Order of two Bloch levels at M in a tetragonal lattice with space group P4₂/m

A particle in the infinite continuum has H = −∇² + V, with

V = 0.5 C₁ − 0.3 C₂
C₁ = cos x + cos y
C₂ = cos(2x + y) cos z − cos(x − 2y) cos z

The coordinates are the phases bᵢ·r of the cell's reciprocal basis, so ∇² = ∂x² + ∂y² + 0.75∂z², with energies in units of ħ²b₁²/2m. Reciprocal vectors G = (h, j, l) have integer entries, and |G|² = h² + j² + 0.75l².

At Bloch vector k = (1/2, 1/2, 0), sector A is even under (x, y, z) → (y, −x, −z + π), and odd under (x, y, −z). Sector B is even under (−y, x, z + π), and odd under (−x, −y, −z). Bound their lowest levels, E_A and E_B, and Δ = E_B − E_A.

Bounds are rounded outwards (lower ones down, upper ones up). Percentages, and bounds on Δ for this V, come from the printed numbers.

Term by term V ≥ −(0.5×2 + 0.3×2) = −1.6, and subdividing the cell proves V ≥ v = −1.26.

Sector A has symmetrized waves of kinetic energy 1.25, 3.25, 3.25, …, of which 13 are needed.

function | kinetic energy t | mean square
f₁ = cos(x/2) cos(y/2) sin z | 1.25 | 1/8
f₂ = cos(3x/2 + y/2) sin z + cos(x/2 − 3y/2) sin z | 3.25 | 1/2
f₃ = cos(3x/2 − y/2) sin z + cos(x/2 + 3y/2) sin z | 3.25 | 1/2
f₄ = sin(x/2) sin(y/2) sin 2z | 3.5 | 1/8
f₅ = cos(3x/2) cos(3y/2) sin z | 5.25 | 1/8
f₆ = cos(3x/2 + y/2) sin 2z − cos(x/2 − 3y/2) sin 2z | 5.5 | 1/2
f₇ = cos(5x/2 + y/2) sin z + cos(x/2 − 5y/2) sin z | 7.25 | 1/2
f₈ = sin(3x/2) sin(3y/2) sin 2z | 7.5 | 1/8
f₉ = cos(5x/2 + y/2) sin 2z − cos(x/2 − 5y/2) sin 2z | 9.5 | 1/2
f₁₀ = cos(5x/2 − y/2) sin 2z − cos(x/2 + 5y/2) sin 2z | 9.5 | 1/2
f₁₁ = cos(5x/2 + 3y/2) sin 2z − cos(3x/2 − 5y/2) sin 2z | 11.5 | 1/2
f₁₂ = cos(5x/2 − 3y/2) sin 2z − cos(3x/2 + 5y/2) sin 2z | 11.5 | 1/2
f₁₃ = cos(7x/2 + 3y/2) sin 2z − cos(3x/2 − 7y/2) sin 2z | 17.5 | 1/2

C₁f₁ = f₁ + (1/4) f₂ + (1/4) f₃
C₂f₁ = (1/8) f₆ − (1/4) f₈ + (1/8) f₉ + (1/8) f₁₁
Vf₁ = 0.5 f₁ + 0.125 f₂ + 0.125 f₃ − 0.0375 f₆ + 0.075 f₈ − 0.0375 f₉ − 0.0375 f₁₁
C₁f₂ = f₁ + (1/2) f₃ + f₅ + (1/2) f₇
C₂f₂ = −(1/2) f₄ + (1/4) f₁₀ − (1/4) f₁₂ + (1/4) f₁₃
Vf₂ = 0.5 f₁ + 0.25 f₃ + 0.15 f₄ + 0.5 f₅ + 0.25 f₇ − 0.075 f₁₀ + 0.075 f₁₂ − 0.075 f₁₃

So f₁ has energy θ = 1.25 + 0.5 = 1.75, and squared couplings (after normalization) w₂ = 0.125²×4 = 0.0625, w₃ = 0.125²×4 = 0.0625, w₆ = 0.0375²×4 = 0.005625, w₈ = 0.075² = 0.005625, w₉ = 0.0375²×4 = 0.005625 and w₁₁ = 0.0375²×4 = 0.005625. Orthogonal to f₁ and f₂, H ≥ t + v ≥ 3.25 − 1.26 = 1.99. So E = 1.584 is a lower bound if the Schur complement of H − E on f₁ and f₂ is nonnegative. Each other function lowers that by at most the product of its couplings over t + v − E, which leaves 1/8 × [[a, b], [b, c]], with
a = 0.166 − 0.0625/0.406 − 0.005625/2.656 − 0.005625/4.656 − 0.005625/6.656 − 0.005625/8.656 ≥ 0.0072
c = 6.664 − 0.25/0.406 − 0.0225/0.656 − 0.25/2.406 − 0.25/4.406 − 0.0225/6.656 − 0.0225/8.656 − 0.0225/14.656 ≥ 5.8457
|b| = |0.5 − 0.125/0.406| ≤ 0.1922
As a > 0 and ac ≥ b², E_A ≥ 1.584. From above, f₁ + u f₂ has energy (1.75 + u + 13 u²)/(1 + 4 u²), and u = −0.081 gives E_A ≤ 1.710.

Sector B starts at t = 1.25, 3.25, 3.25, …, of which 13 are needed.

function | t | mean square
g₁ = sin(x/2) sin(y/2) sin z | 1.25 | 1/8
g₂ = cos(3x/2 + y/2) sin z − cos(x/2 − 3y/2) sin z | 3.25 | 1/2
g₃ = cos(3x/2 − y/2) sin z − cos(x/2 + 3y/2) sin z | 3.25 | 1/2
g₄ = cos(x/2) cos(y/2) sin 2z | 3.5 | 1/8
g₅ = sin(3x/2) sin(3y/2) sin z | 5.25 | 1/8
g₆ = cos(3x/2 + y/2) sin 2z + cos(x/2 − 3y/2) sin 2z | 5.5 | 1/2
g₇ = cos(5x/2 + y/2) sin z − cos(x/2 − 5y/2) sin z | 7.25 | 1/2
g₈ = cos(3x/2) cos(3y/2) sin 2z | 7.5 | 1/8
g₉ = cos(5x/2 + y/2) sin 2z + cos(x/2 − 5y/2) sin 2z | 9.5 | 1/2
g₁₀ = cos(5x/2 − y/2) sin 2z + cos(x/2 + 5y/2) sin 2z | 9.5 | 1/2
g₁₁ = cos(5x/2 + 3y/2) sin 2z + cos(3x/2 − 5y/2) sin 2z | 11.5 | 1/2
g₁₂ = cos(5x/2 − 3y/2) sin 2z + cos(3x/2 + 5y/2) sin 2z | 11.5 | 1/2
g₁₃ = cos(7x/2 + 3y/2) sin 2z + cos(3x/2 − 7y/2) sin 2z | 17.5 | 1/2

C₁g₁ = −g₁ − (1/4) g₂ + (1/4) g₃
C₂g₁ = −(1/8) g₆ + (1/4) g₈ + (1/8) g₉ − (1/8) g₁₁
Vg₁ = −0.5 g₁ − 0.125 g₂ + 0.125 g₃ + 0.0375 g₆ − 0.075 g₈ − 0.0375 g₉ + 0.0375 g₁₁
C₁g₂ = −g₁ + (1/2) g₃ − g₅ + (1/2) g₇
C₂g₂ = (1/2) g₄ − (1/4) g₁₀ − (1/4) g₁₂ + (1/4) g₁₃
Vg₂ = −0.5 g₁ + 0.25 g₃ − 0.15 g₄ − 0.5 g₅ + 0.25 g₇ + 0.075 g₁₀ + 0.075 g₁₂ − 0.075 g₁₃

Here θ = 1.25 − 0.5 = 0.75, and w₂ = 0.125²×4 = 0.0625, w₃ = 0.125²×4 = 0.0625, w₆ = 0.0375²×4 = 0.005625, w₈ = 0.075² = 0.005625, w₉ = 0.0375²×4 = 0.005625 and w₁₁ = 0.0375²×4 = 0.005625. Keeping g₁ and g₂, with E = 0.6636 below 3.25 − 1.26:
a = 0.0864 − 0.0625/1.3264 − 0.005625/3.5764 − 0.005625/5.5764 − 0.005625/7.5764 − 0.005625/9.5764 ≥ 0.03536
c = 10.3456 − 0.25/1.3264 − 0.0225/1.5764 − 0.25/3.3264 − 0.25/5.3264 − 0.0225/7.5764 − 0.0225/9.5764 − 0.0225/15.5764 ≥ 10.01399
|b| = |−0.5 − 0.125/1.3264| ≤ 0.59425
As a > 0 and ac ≥ b², E_B ≥ 0.6636. From above, g₁ + u g₂ has energy (0.75 − u + 13 u²)/(1 + 4 u²), and u = 0.05 gives E_B ≤ 0.7253.

So far −1.0464 ≤ Δ ≤ −0.8587, which already puts B lower. Now let P project on a sector's n functions of least kinetic energy, listed above or not. Ritz's upper bound ignores the rest. Schur's lower bound keeps the couplings to them, but lowers V to −1.26 among them. Aronszajn's lowers W = V + 1.26 ≥ 0 to WP(PWP)⁻¹PW, and also bounds the second level, which Temple's inequality needs.

sector | n | Ritz (upper) | Schur | Aronszajn | Temple | (upper − best lower)/splitting | time
A | 1 | 1.75 | 1.49 | 1.51 | 1.13 | 24% | 4 ms
A | 3 | 1.6813 | 1.6736 | 1.6738 | 1.6290 | 0.76% | 3 ms
A | 7 | 1.6784 | 1.6753 | 1.6754 | 1.6637 | 0.30% | 3 ms
A | 17 | 1.67650 | 1.67588 | 1.67589 | 1.67214 | 0.062% | 4 ms
A | 38 | 1.67596042 | 1.67595972 | 1.67595972 | 1.67594973 | 7.1×10⁻⁵% | 6 ms
B | 1 | 0.750 | 0.652 | 0.663 | 0.631 | 8.8% | 3 ms
B | 3 | 0.6958 | 0.6906 | 0.6908 | 0.6784 | 0.51% | 4 ms
B | 7 | 0.6940 | 0.6911 | 0.6912 | 0.6854 | 0.28% | 3 ms
B | 17 | 0.69212 | 0.69142 | 0.69144 | 0.68921 | 0.069% | 3 ms
B | 38 | 0.69150252 | 0.69150196 | 0.69150197 | 0.69149778 | 5.6×10⁻⁵% | 5 ms

Hence −0.98445845 ≤ Δ ≤ −0.98445720, and B is lower. Among all the levels at this k (uncertified), E_A is band 12 and E_B is band 5.

First-order perturbation theory gives Δ = −1. Second order gives 1.75 − 0.125/2 − 0.005625/4.25 − 0.005625/6.25 − 0.005625/8.25 − 0.005625/10.25 ≈ 1.6840 for A, which is provably too high, by about 0.82% of |Δ|. For B it gives 0.75 − 0.125/2 − 0.005625/4.25 − 0.005625/6.25 − 0.005625/8.25 − 0.005625/10.25 ≈ 0.6840, which is provably too low, by about 0.76% of |Δ|.

By Hellmann–Feynman, ⟨C⟩ is a level's slope in that term's amplitude. The means in the converged states are uncertified, and the last column is proved.

term | mean in f₁ | in state A | in g₁ | in state B | Δ without the term
C₁ | 1 | 0.70 | −1 | −1.21 | [−0.000001, 0.000001]
C₂ | 0 | 0.02 | 0 | 0.02 | [−0.985, −0.984]